A sum of squares for a Heisenberg magnet on an infinite diamond chain

Site i has spin sᵢ and spin vector Sᵢ (ħ = 1). H is the sum of h over all shifts of the site numbers by multiples of 3. Enclose the ground-state energy per cell, e₀, for
  (a) h = 3S₁·S₂ + 3S₁·S₃ + S₂·S₃ + 3S₂·S₄ + 3S₃·S₄, with all spins 1/2
  (b) h = 2S₁·S₂ + 2S₁·S₃ + S₂·S₃ + S₂·S₄ + S₃·S₄, with all spins 1/2
  (c) h = −S₁·S₂ − S₁·S₃ − S₂·S₃ + 2S₂·S₄ + 2S₃·S₄, with all spins 1/2

Bounds are rounded outwards (lower ones down, upper ones up). Percentages come from the rounded numbers as printed.

(a) The aim is to write the energy as a constant plus squares A†A, whose means cannot be negative. Write [i j] for 4Sᵢ·Sⱼ. For spins ½, [i j]² = 3 − 2[i j] and [i j][j k] + [j k][i j] = 2[i k]. H is unchanged by shifts. Average the ground state over them, and write ≃ between operators that then have equal means. Let K = 4h = 3[1 2] + 3[1 3] + [2 3] + 3[2 4] + 3[3 4], and take
  A₁ = 6 + [2 4] + [3 4] + [4 5] + [4 6]
    A₁² = 48 + 10[2 4] + 10[3 4] + 10[4 5] + 10[4 6] + 2[2 3] + 2[2 5] + 2[2 6] + 2[3 5] + 2[3 6] + 2[5 6] ≃ 48 + 10[2 4] + 10[3 4] + 10[1 2] + 10[1 3] + 4[2 3] + 2[2 5] + 2[2 6] + 2[3 5] + 2[3 6]
Let W = 3A₁², and compare it with the energy term by term:
operator | coefficient in W | in 10K
[1 2] | 3·10 = 30 | 30
[1 3] | 3·10 = 30 | 30
[2 3] | 3·4 = 12 | 10
[2 4] | 3·10 = 30 | 30
[3 4] | 3·10 = 30 | 30
[2 5] | 3·2 = 6 | 0
[2 6] | 3·2 = 6 | 0
[3 5] | 3·2 = 6 | 0
[3 6] | 3·2 = 6 | 0
1 | 3·48 = 144 | 0
So 10K ≃ W − 144 − 2[2 3] − 6[2 5] − 6[2 6] − 6[3 5] − 6[3 6]. As ⟨W⟩ ≥ 0 and each bracket is −3 or 1, 4e₀ ≥ (−144 − 2 − 6 − 6 − 6 − 6)/10 = −17.

For an upper bound, take the state, repeated every six sites, with
  S₂ + S₅ + S₆ + S₉ (spin 2) and S₄ + S₇ (spin 1) coupled to spin 1 up, with scalar product −3 and ⟨S₂ᶻ⟩ = ⟨S₅ᶻ⟩ = ⟨S₆ᶻ⟩ = ⟨S₉ᶻ⟩ = 3/8, ⟨S₄ᶻ⟩ = ⟨S₇ᶻ⟩ = −1/4
In a group of sites at its largest spin p, Sᵢ acts as sᵢ/p times the group's spin, and an inner bond gives sᵢsⱼ. The moments follow from a rule: if spins p and q are coupled to total spin S with Sᶻ = S, the first has the mean z component [S(S+1) + p(p+1) − q(q+1)]/(2S + 2). A bond between separate factors of the state gives ⟨Sᵢᶻ⟩⟨Sⱼᶻ⟩. Two cells give e₀ ≤ [3·(−1/4)·(3/8) + 3·(−3/8) + (3/8)·(3/8) + 3·(−3/8) + 3·(3/8)·(−1/4) + 3·(−3/8) + 3·(−3/8) + 1/4 + 3·(−3/8) + 3·(−3/8)]/2 = −443/128 ≤ −3.4609.

Hence −4.25 ≤ e₀ ≤ −3.4609, a gap of 23% of the trial energy's depth below the spectrum's mean (at 0). A ring of 12 sites gives −4.118 (uncertified).

(b) Average as before. Let K = 4h = 2[1 2] + 2[1 3] + [2 3] + [2 4] + [3 4], and take
  A₁ = 3 + [1 2] + [1 3] + [2 3]
    A₁² = 18 + 6[1 2] + 6[1 3] + 6[2 3]
  A₂ = 8 + [2 4] + [3 4] + 2[4 5] + 2[4 6]
    A₂² = 94 + 14[2 4] + 14[3 4] + 24[4 5] + 24[4 6] + 2[2 3] + 4[2 5] + 4[2 6] + 4[3 5] + 4[3 6] + 8[5 6] ≃ 94 + 14[2 4] + 14[3 4] + 24[1 2] + 24[1 3] + 10[2 3] + 4[2 5] + 4[2 6] + 4[3 5] + 4[3 6]
Let W = 12A₁² + 17A₂²:
operator | in W | in 240K
[1 2] | 12·6 + 17·24 = 480 | 480
[1 3] | 12·6 + 17·24 = 480 | 480
[2 3] | 12·6 + 17·10 = 242 | 240
[2 4] | 17·14 = 238 | 240
[3 4] | 17·14 = 238 | 240
[2 5] | 17·4 = 68 | 0
[2 6] | 17·4 = 68 | 0
[3 5] | 17·4 = 68 | 0
[3 6] | 17·4 = 68 | 0
1 | 12·18 + 17·94 = 1814 | 0
So 240K ≃ W − 1814 − 2[2 3] + 2[2 4] + 2[3 4] − 68[2 5] − 68[2 6] − 68[3 5] − 68[3 6]. Thus 4e₀ ≥ (−1814 − 2 − 6 − 6 − 68 − 68 − 68 − 68)/240 = −35/4 = −8.75.

For an upper bound, take the state, repeated every three sites, with
  S₂ + S₃ (spin 1) and S₁ coupled to spin 1/2 up, with scalar product −1 and ⟨S₁ᶻ⟩ = −1/6, ⟨S₂ᶻ⟩ = ⟨S₃ᶻ⟩ = 1/3
This gives ⟨h⟩ = 2·(−1/2) + 2·(−1/2) + 1/4 + (1/3)·(−1/6) + (1/3)·(−1/6) = −67/36 ≤ −1.8611.

Hence −2.1875 ≤ e₀ ≤ −1.8611, a gap of 18% of the trial energy's depth below the spectrum's mean (at 0). A ring of 12 sites gives −2.046.

(c) Average as before. Let K = 4h = −[1 2] − [1 3] − [2 3] + 2[2 4] + 2[3 4], and take
  A₁ = 2[1 3] + [1 4] − [2 3]
    A₁² = 18 − 8[1 3] + 4[3 4] − 4[1 2] − 2[1 4] − 2[1 4][2 3] − 2[2 3]
  A₂ = 8[1 2] + 3[1 4] − 5[2 3]
    A₂² = 294 − 128[1 2] + 48[2 4] − 80[1 3] − 18[1 4] − 30[1 4][2 3] − 50[2 3]
  A₃ = 8 + [1 4] + 9[2 3] + 4[2 4] + 4[3 4]
    A₃² = 406 + 14[1 4] + 14[2 3] + 104[2 4] + 104[3 4] + 18[1 4][2 3] + 8[1 2] + 8[1 3]
Let W = 12A₁² + A₂² + 3A₃²:
operator | in W | in 180K
[1 2] | 12·(−4) − 128 + 3·8 = −152 | −180
[1 3] | 12·(−8) − 80 + 3·8 = −152 | −180
[2 3] | 12·(−2) − 50 + 3·14 = −32 | −180
[2 4] | 48 + 3·104 = 360 | 360
[3 4] | 12·4 + 3·104 = 360 | 360
[1 4] | 12·(−2) − 18 + 3·14 = 0 | 0
[1 4][2 3] | 12·(−2) − 30 + 3·18 = 0 | 0
1 | 12·18 + 294 + 3·406 = 1728 | 0
So 180K ≃ W − 1728 − 28[1 2] − 28[1 3] − 148[2 3]. Thus 4e₀ ≥ (−1728 − 28 − 28 − 148)/180 = −161/15 ≥ −10.7334.

For an upper bound, take the state, repeated every six sites, with
  S₂ + S₃ (spin 1) and S₄ coupled to spin 1/2 down, with scalar product −1 and ⟨S₂ᶻ⟩ = ⟨S₃ᶻ⟩ = −1/3, ⟨S₄ᶻ⟩ = 1/6
  S₅ + S₆ (spin 1) and S₇ coupled to spin 1/2 up, with scalar product −1 and ⟨S₅ᶻ⟩ = ⟨S₆ᶻ⟩ = 1/3, ⟨S₇ᶻ⟩ = −1/6
Two cells give e₀ ≤ [−(−1/6)·(−1/3) − (−1/6)·(−1/3) − 1/4 + 2·(−1/2) + 2·(−1/2) − (1/6)·(1/3) − (1/6)·(1/3) − 1/4 + 2·(−1/2) + 2·(−1/2)]/2 = −85/36 ≤ −2.3611.

Hence −2.6834 ≤ e₀ ≤ −2.3611, a gap of 14% of the trial energy's depth below the spectrum's mean (at 0). A ring of 12 sites gives −2.541.